The spectral gap from a supersymmetric partner

(a) On the line let W = 3x³/2 − x² + 3x/2 and H₋ = −d²/dx² + W² − W′. Bound the gap Δ above its ground state.
(b) As in (a), with W = 2x³ − x² + 3x/2.

Bounds are rounded outwards (lower ones down, upper ones up). Percentages come from the rounded numbers as printed.

(a) With Q = d/dx + W, H₋ = Q†Q annihilates the normalizable exp(−∫W). QQ† has the same spectrum without that zero, so Δ is the lowest level of H = QQ† = −d²/dx² + V, with V = W² + W′. Here V = 9x⁶/4 − 3x⁵ + 11x⁴/2 − 3x³ + 27x²/4 − 2x + 3/2.

As H = H₋ + 2W′ and
  2W′ − 23/9 = 9x² − 4x + 4/9 = 9(x − 2/9)² ≥ 0
the Bakry–Émery bound is Δ ≥ 23/9 > 2.555.

For real w(x), integrating ‖ψ′ + wψ‖² by parts gives H = A†A + U, with A = d/dx + w and U = V + w′ − w². As A†A ≥ 0, Δ ≥ inf U, and a number lies under U if the difference can be written with no negative term.

With w = ax, U = 9x⁶/4 − 3x⁵ + 11x⁴/2 − 3x³ + (27/4 − a²)x² − 2x + a + 3/2, and inf U is largest near a = 2.14. For w = 2x,
  w′ = 2 and w² = 4x²
  U = 9x⁶/4 − 3x⁵ + 11x⁴/2 − 3x³ + 11x²/4 − 2x + 7/2
  U − 3 = (9/4)x⁴(x − 2/3)² + 2(x − 1/2)² + 3x²(x − 1/2)² + 3x⁴/2 ≥ 0
so Δ ≥ 3.

With w = bx + a, U = 9x⁶/4 − 3x⁵ + 11x⁴/2 − 3x³ + (27/4 − b²)x² − (2ab + 2)x − a² + b + 3/2, and inf U is largest near a = −0.448 and b = 2.77. For w = 8x/3 − 5/12,
  w′ = 8/3 and w² = 64x²/9 − 20x/9 + 25/144
  U = 9x⁶/4 − 3x⁵ + 11x⁴/2 − 3x³ − 13x²/36 + 2x/9 + 575/144
  U − 39/10 = (9/4)x⁴(x − 2/3)² + (9/2)(x² − x/3 − 1/10)² + (7/180)(x − 1)² + 11/1200 ≥ 0
so Δ ≥ 39/10 = 3.9.

With w = kx³ + bx + a, U = (9/4 − k²)x⁶ − 3x⁵ + (11/2 − 2bk)x⁴ − (2ak + 3)x³ + (−b² + 3k + 27/4)x² − (2ab + 2)x − a² + b + 3/2, and inf U is largest near a = −0.412, b = 2.76 and k = 0.458. For w = x³/2 + 43x/16 − 3/8,
  w′ = 3x²/2 + 43/16 and w² = x⁶/4 + 43x⁴/16 − 3x³/8 + 1849x²/256 − 129x/64 + 9/64
  U = 2x⁶ − 3x⁵ + 45x⁴/16 − 21x³/8 + 263x²/256 + x/64 + 259/64
  U − 121/30 = 2x⁴(x − 3/4)² + (27/16)x²(x − 7/9)² + (5/768)(x + 6/5)² + 1/240 ≥ 0
so Δ ≥ 121/30 > 4.033.

No orthogonality is needed for an upper bound on the partner. Take ψ = φ = e^(−5(x − 1/6)²/3), so that ψ′/φ = 5/9 − 10x/3. Averaging over the normalized φ², x is Gaussian with mean 1/6 and variance 3/20, so ⟨x⟩ = 1/6, ⟨x²⟩ = 8/45, ⟨x³⟩ = 43/540, ⟨x⁴⟩ = 1511/16200, ⟨x⁵⟩ = 1231/19440 and ⟨x⁶⟩ = 5869/72900. Then
  kinetic = ⟨100x²/9 − 100x/27 + 25/81⟩ = 160/81 − 50/81 + 25/81 = 5/3
  potential = ⟨9x⁶/4 − 3x⁵ + 11x⁴/2 − 3x³ + 27x²/4 − 2x + 3/2⟩ = 5869/32400 − 1231/6480 + 16621/32400 − 43/180 + 6/5 − 1/3 + 3/2 = 379/144
and Δ ≤ 5/3 + 379/144 = 619/144 < 4.299.

So 4.033 ≤ Δ ≤ 4.299, a gap of 6.2% of Δ itself. Numerically (uncertified) Δ ≈ 4.2746. On the same scale the lower bounds 2.555, 3.000, 3.900 and 4.033 miss it by 40%, 30%, 8.8% and 5.7%, and the upper by 0.57%.

(b) Here V = 4x⁶ − 4x⁵ + 7x⁴ − 3x³ + 33x²/4 − 2x + 3/2.

As H = H₋ + 2W′ and
  2W′ − 8/3 = 12x² − 4x + 1/3 = 12(x − 1/6)² ≥ 0
the Bakry–Émery bound is Δ ≥ 8/3 > 2.666.

With w = ax, U = 4x⁶ − 4x⁵ + 7x⁴ − 3x³ + (33/4 − a²)x² − 2x + a + 3/2, and inf U is largest near a = 2.52. For w = 5x/2,
  w′ = 5/2 and w² = 25x²/4
  U = 4x⁶ − 4x⁵ + 7x⁴ − 3x³ + 2x² − 2x + 4
  U − 27/8 = 4x⁶ − 4x⁵ + 7x⁴ − 3x³ + 2x² − 2x + 5/8 = 4x⁴(x − 1/2)² + 6x²(x − 1/4)² + (8/5)(x − 5/8)² + x²/40 ≥ 0
so Δ ≥ 27/8 = 3.375.

With w = bx + a, U = 4x⁶ − 4x⁵ + 7x⁴ − 3x³ + (33/4 − b²)x² − (2ab + 2)x − a² + b + 3/2, and inf U is largest near a = −0.398 and b = 3.12. For w = 16x/5 − 2/5,
  w′ = 16/5 and w² = 256x²/25 − 64x/25 + 4/25
  U = 4x⁶ − 4x⁵ + 7x⁴ − 3x³ − 199x²/100 + 14x/25 + 227/50
  U − 107/25 = 4x⁴(x − 1/2)² + 6(x² − x/4 − 1/5)² + (1/50)(x − 1)² + 3x²/200 ≥ 0
so Δ ≥ 107/25 = 4.28.

Take ψ = φ = e^(−2(x − 1/8)²), so that ψ′/φ = 1/2 − 4x. Averaging over the normalized φ², x is Gaussian with mean 1/8 and variance 1/8, so ⟨x⟩ = 1/8, ⟨x²⟩ = 9/64, ⟨x³⟩ = 25/512, ⟨x⁴⟩ = 241/4096, ⟨x⁵⟩ = 1041/32768 and ⟨x⁶⟩ = 10681/262144. Then
  kinetic = ⟨16x² − 4x + 1/4⟩ = 9/4 − 1/2 + 1/4 = 2
  potential = ⟨4x⁶ − 4x⁵ + 7x⁴ − 3x³ + 33x²/4 − 2x + 3/2⟩ = 10681/65536 − 1041/8192 + 1687/4096 − 75/512 + 297/256 − 1/4 + 3/2 = 177697/65536
and Δ ≤ 2 + 177697/65536 < 4.712.

So 4.280 ≤ Δ ≤ 4.712, a gap of 9.2% of Δ itself. Numerically (uncertified) Δ ≈ 4.6813. On the same scale the lower bounds 2.666, 3.375 and 4.280 miss it by 43%, 28% and 8.6%, and the upper by 0.66%.